# A lower bound from local energies: one Li–C σ bond and three empty orbitals of vinyllithium

Vinyllithium (C₂H₃Li, SMILES [Li]C=C, with its heavy atoms numbered from the left). It lies in the xy plane. Bond lengths in Å: Li–C2 1.88. We keep 2 electrons in 5 atom-centred combinations of RHF/cc-pVDZ orbitals, and freeze the other 16. They are 1 = sp(Li→C2), 2 = sp(C2→Li), 3 = sp(Li), 4 = pz(Li), 5 = p(Li). Only the Coulomb integrals (pp|qq) and the larger exchange integrals (pq|pq) are kept, and the mean field of the others is included in h. Off-diagonal elements of h that are smaller than 20 millihartree are dropped.

H = Σ h_pq E_pq + ½ Σ (pq|rs) (E_pq E_rs − δ_qr E_ps), where E_pq = a†_p↑ a_q↑ + a†_p↓ a_q↓. It is defined by these rounded integrals, in units of 10 millihartree, with h_pq = h_qp and (pq|rs) = (qp|rs) = (rs|pq). Any others are zero.
h11 = −36, h22 = −91, h33 = −32, h44 = −32, h55 = −28, h12 = −15, h13 = −3, h15 = −4
(11|11) = 25, (11|22) = 28, (11|33) = 18, (11|44) = 20, (11|55) = 20, (22|22) = 67, (22|33) = 17, (22|44) = 21, (22|55) = 20, (33|33) = 27, (33|44) = 20, (33|55) = 21, (44|44) = 21, (44|55) = 19, (55|55) = 21
(14|14) = 3, (15|15) = 3, (34|34) = 3, (35|35) = 3

Proved bounds are rounded outwards, and the gaps between them come from the printed numbers. Means, estimates and other approximate numbers below are rounded one at a time, so a list of them can miss its exact total in the last digit, and one that shows as zero may just be small. The bounds and gains that are used to compare choices come from unrounded coefficients, so a proof with rounded ones can differ from them. Choices that are combined are tuned again together, so their gains do not simply add.

The aim is to bound the lowest energy E with one up and one down electron from below, using only a guess at the sizes of the ground state's amplitudes.

## A trial state

For an upper bound use a Gutzwiller state ψ. Start from the determinant with these molecular orbitals, given as unnormalized combinations of orbitals 1 to 5:
two electrons in (7, 20, 1, 0, 1)
Expand it in occupations of the original orbitals, and multiply each term by g_p for every doubly occupied p, with g = (1, 0.65, 0.95, 0.95, 0.8).
Let z1 be the number of electrons in orbital 1 minus one, m1 its up electrons minus its down electrons, and so on. Summing exactly over the determinants of ψ gives, after rounding,
⟨z⟩ ≈ (−0.60, 0.59, −0.99, −1.00, −0.99)
⟨z²⟩ ≈ (0.65, 0.63, 0.99, 1.00, 0.99)
The off-diagonal elements of h contribute −24.33 to its energy and the rest of H −107.57, both rounded up, so E ≤ −131.90.

## One square for each pair of determinants

Choose any positive number u_I for each determinant I. If H connects I and J by the element t, take the vector v = u_J |I⟩ ± u_I |J⟩, with the sign of t. The nonnegative operator |t| v v†/(u_I u_J) has that same element, and has |t| u_J/u_I and |t| u_I/u_J on its diagonal. Subtracting one of these for every such pair leaves a diagonal operator, with the values
e_I = H_II − Σ_J |H_IJ| u_J/u_I, summed over J ≠ I.
So E is at least the lowest of these local energies, which is Barta's inequality. The off-diagonal elements of H are the h_pq, for an electron that moves between p and q, and the exchange integrals (pq|pq), for two opposite spins that change places or a pair that moves. Measure the local energies from −115, the lowest H_II, and write a determinant by what each orbital holds.

Taking every u = 1 gives Gershgorin's bound.

The lowest local energies are those of these determinants, and of any with the same sum:
|02000⟩: 0 − 2·15 = −30
|0↑↓00⟩: 9 − 15 − 3 = −9
|↑↓000⟩: 16 − 2·15 − 4 − 3 = −21
So E ≥ −115 − 30 = −145. The mean local energy, weighted by u², is about 30.64.
That mean is the energy of u itself when the signs are ignored, so no choice of u can give a bound above it.

## Improving the guess

Raising u for a determinant raises its own local energy and lowers its neighbours'. So u should grow where the local energy is lowest. Take u to be a product of factors g^f, like a Jastrow factor, where each f is a simple function of the occupations. These are the families to try:
- each orbital's charge: z1, z2, z3, z4, z5
- Gutzwiller factors: z1², z2², z3², z4², z5²
- spins across the strong hops: m1 m2
- charges across the strong hops: z1 z2
- both ends of a strong hop charged: z1² z2²
- other pairs of charges: z1 z4, z1 z5, z2 z4, z2 z5, z3 z5
- other coupled spins: m1 m3, m1 m4, m1 m5, m3 m4, m3 m5
A family is promising if it accounts for much of the variation in the local energy. So each round shows the share of its variance, weighted by u², that a least-squares fit gains from the family. But the bound depends only on the lowest local energies, so a family helps only if it tells those determinants from their neighbours. The last column is the lowest local energy with that family added, when all the g are tuned to make it highest (computed, not proved). We take the best by that column, for up to four rounds. After each choice we tune the g with a preference for values near 1, round them, and then adjust them in steps of 0.01 to raise the bound. That preference, as well as the rounding, can leave the bound below the value in the table.

## Round 1

| family | share of the variance | lowest local energy |
| --- | --- | --- |
| each orbital's charge | 96% | −18.8 |
| Gutzwiller factors | 74% | −23.5 |
| spins across the strong hops | 20% | −26.3 |
| charges across the strong hops | 60% | −25.8 |
| both ends of a strong hop charged | 35% | −25.8 |
| other pairs of charges | 56% | −18.6 |
| other coupled spins | 29% | −30.0 |

Take other pairs of charges. Tuning, rounding and adjusting the g gives
u = 0.77^(z1 z4) · 1.03^(z1 z5) · 0.93^(z2 z4) · 0.54^(z2 z5) · 3.24^(z3 z5)

The lowest local energies are those of these determinants, and of any with the same sum, where the ratios are shown rounded:
|02000⟩: 0 − 30·0.6332 ≈ −19.00
|0↑00↓⟩: 16 − 15·1.208 − 4·4.208 ≈ −18.95
|↑↓000⟩: 16 − 15·1.579 − 15·0.633 − 4·0.238 − 3·0.245 ≈ −18.87
So E ≥ −115 − 19 = −134. The mean local energy, weighted by u², is about 2.08.

## Round 2

| family | share of the variance | lowest local energy |
| --- | --- | --- |
| each orbital's charge | 18% | −18.6 |
| Gutzwiller factors | 17% | −17.0 |
| spins across the strong hops | 7% | −17.0 |
| charges across the strong hops | 0% | −17.0 |
| both ends of a strong hop charged | 6% | −17.1 |
| other coupled spins | 18% | −18.5 |

Take Gutzwiller factors. Tuning, rounding and adjusting the g gives
u = 0.98^(z1 z4) · 0.78^(z1 z5) · 0.65^(z2 z4) · 0.56^(z2 z5) · 2.89^(z3 z5) · 0.89^(z1²) · 0.93^(z2²) · 1.47^(z3²) · 1.72^(z5²)

The lowest local energies are those of these determinants, and of any with the same sum, where the ratios are shown rounded:
|02000⟩: 0 − 30·0.5753 ≈ −17.26
|0↑↓00⟩: 9 − 3·6.2446 − 15·0.4976 ≈ −17.20
|20000⟩: 68 − 30·2.537 − 3·1.440 − 8·0.309 − 6·0.202 − 3·0.367 ≈ −17.22
So E ≥ −115 − 17.26 = −132.26. The mean local energy, weighted by u², is about −5.08.

## Round 3

| family | share of the variance | lowest local energy |
| --- | --- | --- |
| each orbital's charge | 4% | −16.9 |
| spins across the strong hops | 0% | −17.0 |
| charges across the strong hops | 3% | −17.0 |
| both ends of a strong hop charged | 0% | −17.0 |
| other coupled spins | 4% | −16.9 |

None of these beats the previous table's best by more than 2 millihartree, so stop.

## Where the slack is

The bound is about 0.36 below the upper bound. In ψ the squares account for 0.25 of that, and local energies above the lowest for 0.10. Rounding accounts for the remaining 0.01. A perfect u would give about −131.95 (computed, not proved), which is the lowest energy if every off-diagonal element of H is made negative. The rest of the way to E is the price of ignoring the signs, which can't all be favourable around every loop of moves.

## Result

So −132.26 ≤ E ≤ −131.90 is proved for this Hamiltonian. The window is 0.36 wide (about 3.6 millihartree). Diagonalizing in floating point gives E ≈ −131.94, which isn't part of the proof.